Proving the ground-state spin of a seven-site cluster with 14 bonds as a hopping varies

The seven sites have one orbital each, and the 14 bonds are 1–2–3–4–5–6, 1–3, 1–5, 1–7, 2–5, 2–7, 3–6, 3–7, 4–6 and 5–7. The Hamiltonian is H = −Σ tᵢⱼhᵢⱼ + U Σ nᵢ↑nᵢ↓, where hᵢⱼ = Σσ (c†ᵢσ cⱼσ + h.c.) hops along a bond. The hopping tᵢⱼ is −0.3 on 1–2, 1–7 and 2–7, and −1 on the other bonds, with U = 8.

Let H(λ) be this Hamiltonian with the hopping on 1–3, 1–5, 2–3, 2–5, 3–7 and 5–7 multiplied by λ. E(S) is the finite model's lowest energy with seven electrons and total spin S. Which spin is lowest at each point of 0.2 ≤ λ ≤ 1?

Lower bounds are rounded down, intervals where the spin is proved are rounded inwards, and those that contain a crossing outwards. Percentages come from the printed intervals.

Values on a grid prove nothing in between, but each E is a minimum of functions linear in λ, and so is concave. It therefore lies above the chord through any two lower bounds, between their points, and below the straight line ⟨H(λ)⟩ of any one trial state, whose slope is that state's hopping energy on the scaled bonds per unit λ. The lower bounds below come from verified Cholesky factorizations (the numbers of multiplets are 784 for S = 1/2 and 392 for S = 3/2; 1.3 s in all), and the lines from the lowest state at each point, rounded upwards.

λ | E(1/2) ≥ | line above E(1/2) | E(3/2) ≥ | line above E(3/2) | other spins ≥
0.2 | −1.4305 | −1.3712 − 0.2961λ | −1.3646 | −1.2996 − 0.3243λ | −1.0222
0.5 | −1.5944 | −1.1841 − 0.8204λ | −1.5777 | −0.9907 − 1.1739λ | −1.1628
0.543 | −1.6316 | −1.1385 − 0.9079λ | −1.6314 | −0.9142 − 1.3205λ | −1.1983
0.55 | −1.6380 | −1.1305 − 0.9225λ | −1.6407 | −0.9012 − 1.3442λ | −1.2045
0.6 | −1.6868 | −1.0697 − 1.0282λ | −1.7121 | −0.8046 − 1.5123λ | −1.2530
0.7 | −1.8641 | −0.1722 − 2.4168λ | −1.8796 | −0.5962 − 1.8333λ | −1.3728
0.727 | −1.9302 | −0.125 − 2.4829λ | −1.9302 | −0.5374 − 1.9156λ | −1.4107
0.75 | −1.9880 | −0.0846 − 2.5376λ | −1.9751 | −0.4868 − 1.9842λ | −1.4449
1 | −2.6889 | 0.3553 − 3.0441λ | −2.5563 | 0.0816 − 2.6378λ | −1.9317

The lines above E(1/2) from λ = 0.2 and 0.5 meet at λ ≈ 0.35686, at a height of −1.4769. The nearest rival chord, under E(3/2), is at −1.4760 there and clears both ends too, so S = 1/2 on that whole interval. Between λ = 0.5 and 0.543, the chord under E(3/2) minus the line −1.1841 − 0.8204λ above E(1/2) goes from 0.0166 to −0.0018228, which gives S = 1/2 from 0.5 up to 0.538. Between λ = 0.6 and 0.55, the chord under E(1/2) minus the line −0.8046 − 1.5123λ above E(3/2) goes from 0.02518 to −0.001635, which gives S = 3/2 from 0.6 down to 0.554. The points were chosen one at a time, each near the middle of a long stretch that was still open. Using every interval's chords and the lines from its two ends, they decide this much:

point added | proved | share of the range left open
0.2 and 1 | S = 1/2 on (0.2, 0.255) and (0.915, 1) | 83%
0.5 | S = 1/2 on (0.2, 0.514) and (0.879, 1) | 46%
0.7 | S = 1/2 on (0.2, 0.524) and (0.798, 1); S = 3/2 on (0.669, 0.716) | 28%
0.6 | S = 1/2 on (0.2, 0.531) and (0.798, 1); S = 3/2 on (0.558, 0.716) | 14%
0.75 | S = 1/2 on (0.2, 0.531) and (0.73, 1); S = 3/2 on (0.558, 0.723) | 4.3%
0.55 | S = 1/2 on (0.2, 0.5416) and (0.7298, 1); S = 3/2 on (0.5447, 0.7239) | 1.1%
0.727 | S = 1/2 on (0.2, 0.5416) and (0.7273, 1); S = 3/2 on (0.5447, 0.7267) | 0.46%
0.543 | S = 1/2 on (0.2, 0.5432) and (0.7273, 1); S = 3/2 on (0.544, 0.7267) | 0.18%

The doublet and the quartet cross somewhere in 0.5432 ≤ λ ≤ 0.5440. At λ = 0.543 their lines' slopes are −0.9079 and −1.3205, so raising λ favours the quartet. The quartet and the doublet cross somewhere in 0.7267 ≤ λ ≤ 0.7273. At λ = 0.727 their lines' slopes are −1.9156 and −2.4829, so raising λ favours the doublet.